Grand potential of free fermions on a three-dimensional net with coordination 4 and 8 at T = 1

The infinite net has sites A and B in each cell (r₁,r₂,r₃). The bonds are A–B, A–B(0,−1,0), A–B(0,0,−1), A–B(0,−1,−1), B–B(1,0,0), B–B(0,1,0) and their translates, where a bare letter means cell 0. Spinless fermions hop with the one-particle matrix h, whose elements are −1 on every bond, with site energies 1 on A and −1 on B measured from the chemical potential. With Boltzmann's constant 1, bound W = −T ln 2 − Ω, where Ω is the grand potential per site.

Bounds are rounded outwards (lower ones down, upper ones up), and the gaps between them come from the printed numbers. The factor by which the site weights grow is rounded up to a multiple of 1/2.

Over h's eigenvalues ε, Ω = ⟨ε⟩/2 − T⟨ln 2cosh(ε/2T)⟩. So W is the mean of g(x) = ln cosh((1/2)√x) over the spectrum of x = h². As a sum of T ln(1 + x/ν²) over Matsubara frequencies ν, g has derivatives of alternating sign. The absolute entries of h map the site weights (2, 3) to (14, 23), at most 8 times as much, so x ≤ 64.

Summing the squares in a row of hᵏ gives the diagonal of h²ᵏ.
At A, h²: 5×1² = 5; h⁴: 5² + 4×2² + 20×1² = 61; h⁶: 4×15² + 4×5² + 2×4² + 12×3² + 20×2² + 33×1² = 1253; h⁸: 61² + 4×43² + 2×38² + 2×36² + 8×33² + 4×31² + 4×23² + 8×13² + 2×10² + 4×9² + 10×8² + 18×6² + 8×5² + 22×4² + 16×3² + 30×2² + 28×1² = 35277.
At B, h²: 9×1² = 9; h⁴: 9² + 2×4² + 8×2² + 24×1² = 169; h⁶: 25² + 2×22² + 2×20² + 4×15² + 4×10² + 2×7² + 2×6² + 8×5² + 4×4² + 22×3² + 20×2² + 20×1² = 4425.

For k = 0, 1, …, the moments mₖ = ⟨xᵏ⟩ begin 1, 7, 115, 2839, 86955, 2999347, 111043891, 4305683949. The means of (64 − x)xᵏ begin 57, 333, 4521, 94741, 2565773, 80914317.

A Gauss, Radau or Lobatto rule replaces the spectrum by a few weighted nodes with the same moments up to order K, fixing none, one or both ends of x's range as nodes. The others are the roots of a polynomial that is orthogonal under the weight which vanishes at those ends. The rule integrates a Hermite interpolant of g, whose remainder has one sign, so rules with a node at 0 give lower bounds and the others upper bounds.
K = 1: Lobatto gives (57/64) g(0) + (7/64) g(64), so W ≥ 0.361.
   Gauss gives g(7), so W ≤ 0.699.
K = 2: Radau gives (66/115) g(0) + (49/115) g(115/7), so W ≥ 0.575.
   Radau gives 0.9801 g(111/19) + (22/1105) g(64) ≈ 0.589 + 0.066, so W ≤ 0.655.
K = 3: Lobatto gives 0.5074 g(0) + 0.4864 g(1507/111) + 0.006186 g(64) ≈ 0 + 0.571 + 0.020, so W ≥ 0.591.
   Gauss, from the roots of 11x² − 339x + 1108, gives 0.8596 g(3.717) + 0.1404 g(27.10) ≈ 0.350 + 0.269, so W ≤ 0.619.
K = 4: Radau, from the roots of 831x² − 35275x + 242488, gives 0.3758 g(0) + 0.5601 g(8.628) + 0.06409 g(33.82) ≈ 0 + 0.4633 + 0.1421, so W ≥ 0.6054.
   Radau, from the roots of 6117x² − 162281x + 462888, gives 0.81688 g(3.2507) + 0.181113 g(23.2788) + 0.002007 g(64) ≈ 0.29481 + 0.31283 + 0.00664, so W ≤ 0.6143.
K = 5: Lobatto, from the roots of x² − 38.35326x + 236.1985, gives 0.3448 g(0) + 0.571134 g(7.70734) + 0.083356 g(30.646) + 0.0006804 g(64) ≈ 0 + 0.43142 + 0.17327 + 0.00225, so W ≥ 0.6069.
   Gauss, from the roots of 91128x³ − 4995513x² + 61330681x − 113543164, gives 0.6832 g(2.245) + 0.281082 g(14.6245) + 0.03572 g(37.95) ≈ 0.17609 + 0.34870 + 0.08534, so W ≤ 0.6102.

Gaps are relative to the last row's midpoint, W ≈ 0.609, and some odd K are skipped.
K | W ≥ | W ≤ | gap/W
6 | 0.6084 | 0.6097 | 0.21%
7 | 0.60870 | 0.60914 | 0.072%
8 | 0.60892 | 0.60908 | 0.026%
10 | 0.608982 | 0.609006 | 0.0039%
12 | 0.6089910 | 0.6089944 | 0.00056%
14 | 0.60899219 | 0.60899272 | 8.7×10⁻⁵%
These rules and 14 exact moments took 0.2 s. The high-temperature series begins 7/8 − 115/192 + 2839/2880 − 98549/43008 ≈ −1.030, with growing terms from the second on. Over a range of T, K = 8 gives:
T | W ≥ | W ≤
4 | 0.210234 | 0.210235
2 | 0.382670 | 0.382671
1 | 0.60892 | 0.60908
1/2 | 0.8161 | 0.8213
1/4 | 0.948 | 0.972

The derivatives of ½√x tanh(√x/2T) and of √x alternate too. At K = 14, the first gives the energy −0.9425510 ≤ ⟨H − μN⟩ ≤ −0.9425443 per site, hence for the entropy s = (⟨H − μN⟩ − Ω)/T, 0.3595883 ≤ s ≤ 0.3595957. The second gives −1.135 ≤ Ω ≤ −1.115 at T = 0.